Confining the equilibrium size of ¹Σg⁺ in two electrons on three charges 3/4 (line)

Two electrons move in the continuum around fixed point charges: X(1), X(2) and X(3) lie on a line in that order, with spacing R. In atomic units Ĥ = h₁ + h₂ + 1/r₁₂ + C/R, with h = −∇²/2 − (3/4)/r_X(1) − (3/4)/r_X(2) − (3/4)/r_X(3). Here C/R is the centres' exact repulsion, so C is 2·(9/16)/1 + (9/16)/2 = 1.40625. The point group is D∞h, of whose rotations about the z axis only multiples of 45° are used to sort the states. E(R) is the lowest level in ¹Σg⁺ (totally symmetric). Where is its minimum, with the shape held fixed?

Bounds are rounded outwards (lower ones down, upper ones up), C is rounded down in the bound for small R, and each chord's constant term comes from its rounded slope. Gaps and percentages come from the printed numbers, and the gaps are rounded up.

At each size, h is replaced by certified lower bounds on its levels, and 1/r₁₂ by the smaller (Q r₁₂ Q)⁻¹ on a set Q of orbital pairs. That is Bazley's lower bound on E, and it also gives a ρ below the next level. A normalized ψ of K correlated Gaussians gives the upper bound λ, with residual r = (Ĥ − λ)ψ. For a shift c that makes Ĥ + c positive, (Ĥ − E)(Ĥ − ρ)/(Ĥ + c) ≥ 0. This weighted form of Temple's inequality puts E within the gap μ(ρ + c)/(ρ − λ) of λ, for a certified μ ≥ ⟨r|(Ĥ + c)⁻¹|r⟩, rounded up far enough to cover the rounding of λ. An uncertified scan with a small basis locates the well and guides the choice of sizes. At R = 1.51, where ρ = −0.455 and c = 2.789:

K | λ | weighted gap
8 | −0.8691 | 0.00821·2.334/0.4141 ≤ 0.0463
16 | −0.87229 | 0.00151·2.334/0.41729 ≤ 0.00845
32 | −0.87282 | 0.000223·2.334/0.41782 ≤ 0.00125
64 | −0.8728988 | 1.71×10⁻⁵·2.334/0.4178988 ≤ 0.0000956
128 | −0.87290464 | 1.24×10⁻⁶·2.334/0.41790464 ≤ 0.00000693
256 | −0.87290501 | 1.84×10⁻⁷·2.334/0.41790501 ≤ 0.00000103

The well's lowest upper bound is U = −0.87290501, at R = 1.51. Other sizes, each with its own c, can do with fewer Gaussians where they lie well above that:

R | Bazley | ρ | K | λ | weighted gap | best lower bound L | seconds
0.85 | −0.7339 | −0.114 | 16 | −0.70763 | 0.00129·3.332/0.59363 ≤ 0.00725 | −0.71488 | 5.2
1.3 | −0.8815 | −0.397 | 64 | −0.8639920 | 1.52×10⁻⁵·2.542/0.4669920 ≤ 0.0000828 | −0.8640748 | 9.3
1.45 | −0.8878 | −0.443 | 128 | −0.87222273 | 1.48×10⁻⁶·2.388/0.42922273 ≤ 0.00000824 | −0.87223097 | 18
1.495 | −0.8878 | −0.452 | 128 | −0.87284595 | 1.25×10⁻⁶·2.348/0.42084595 ≤ 0.00000698 | −0.87285293 | 19
1.508 | −0.8879 | −0.455 | 256 | −0.872901237 | 1.63×10⁻⁷·2.333/0.417901237 ≤ 0.000000910 | −0.872902147 | 51
1.51 | −0.8878 | −0.455 | 256 | −0.87290501 | 1.84×10⁻⁷·2.334/0.41790501 ≤ 0.00000103 | −0.87290604 | 58
1.522 | −0.8878 | −0.458 | 256 | −0.872902402 | 1.75×10⁻⁷·2.339/0.414902402 ≤ 0.000000987 | −0.872903389 | 58
1.533 | −0.8876 | −0.460 | 256 | −0.87286286 | 1.88×10⁻⁷·2.323/0.41286286 ≤ 0.00000106 | −0.87286392 | 52
1.58 | −0.8865 | −0.468 | 128 | −0.87232250 | 1.20×10⁻⁶·2.282/0.40432250 ≤ 0.00000678 | −0.87232928 | 17
1.75 | −0.8787 | −0.491 | 64 | −0.866405 | 2.11×10⁻⁵·1.916/0.375405 ≤ 0.000108 | −0.866513 | 11
2.4 | −0.8268 | −0.528 | 32 | −0.81938 | 0.000288·1.617/0.29138 ≤ 0.00160 | −0.82098 | 7.6
5 | −0.6701 | −0.582 | 8 | −0.6633 | 0.00976·1.327/0.0813 ≤ 0.1594 | −0.6701 | 6.2
11 | −0.5955 | −0.587 | 8 | −0.5940 | 0.000419·1.416/0.0070 ≤ 0.0848 | −0.5955 | 5.3

Scaling lengths by R turns R²Ĥ into a kinetic energy plus R times a fixed potential, so R²E is concave and lies above its chords. Between sizes a and b, R²(E − U) is therefore at least its own chord less |U|(R − a)(b − R). Give each size with L > U the reach w = R√((L − U)/|U|), rounded down. By Cauchy–Schwarz, E stays above U between two sizes whose reaches add up to more than the step between them:

R | L − U | w | w + next w, against the step
0.85 | 0.15802501 | 0.361 | 0.491 > 0.45
1.3 | 0.00883021 | 0.13 | 0.1702 > 0.15
1.45 | 0.00067404 | 0.0402 | 0.0517 > 0.045
1.495 | 0.00005208 | 0.0115 | 0.01423 > 0.013
1.508 | 0.000002863 | 0.00273 | —
1.51 | −0.00000103 | no reach | —
1.522 | 0.000001621 | 0.00207 | 0.01257 > 0.011
1.533 | 0.00004109 | 0.0105 | 0.051 > 0.047
1.58 | 0.00057573 | 0.0405 | 0.1895 > 0.17
1.75 | 0.00639201 | 0.149 | 0.734 > 0.65
2.4 | 0.05192501 | 0.585 | 2.995 > 2.6
5 | 0.20280501 | 2.41 | 8.61 > 6
11 | 0.27740501 | 6.2 | —

For small R, uniting the centres and dropping the electrons' repulsion (1s², charge 9/4) gives E ≥ −5.0625 + 1.4062/R, which is at least −0.38 up to R = 0.3. Its reach there is 0.225, and 0.586 > 0.55 joins it to R = 0.85. For large R, the lowest level of h is above −0.4185 at R = 11 and never falls on stretching (Lieb and Simon), so from there on E ≥ −0.8370 > U. Over all R, then, E is lowest between R = 1.508 and 1.522 (±0.46%). The chords there, rounded down to R²E ≥ 1.99436085 − 2.63885690R and 2.00535738 − 2.64613937R, keep E above −0.8729061 and −0.8729185, so that minimum is in [−0.8729185, −0.87290501]. The minimum is between 0.31040501 and 0.3104185 below separated centres with one 1s electron on a charge 3/4 and one 1s electron on another charge 3/4 (−9/32 − 9/32 = −0.5625), a depth known to ±0.0022%. Other ways of breaking up, or of changing shape, may lie lower. Bazley's bounds alone first exceed U at R = 0.85 and 2.4, going outwards.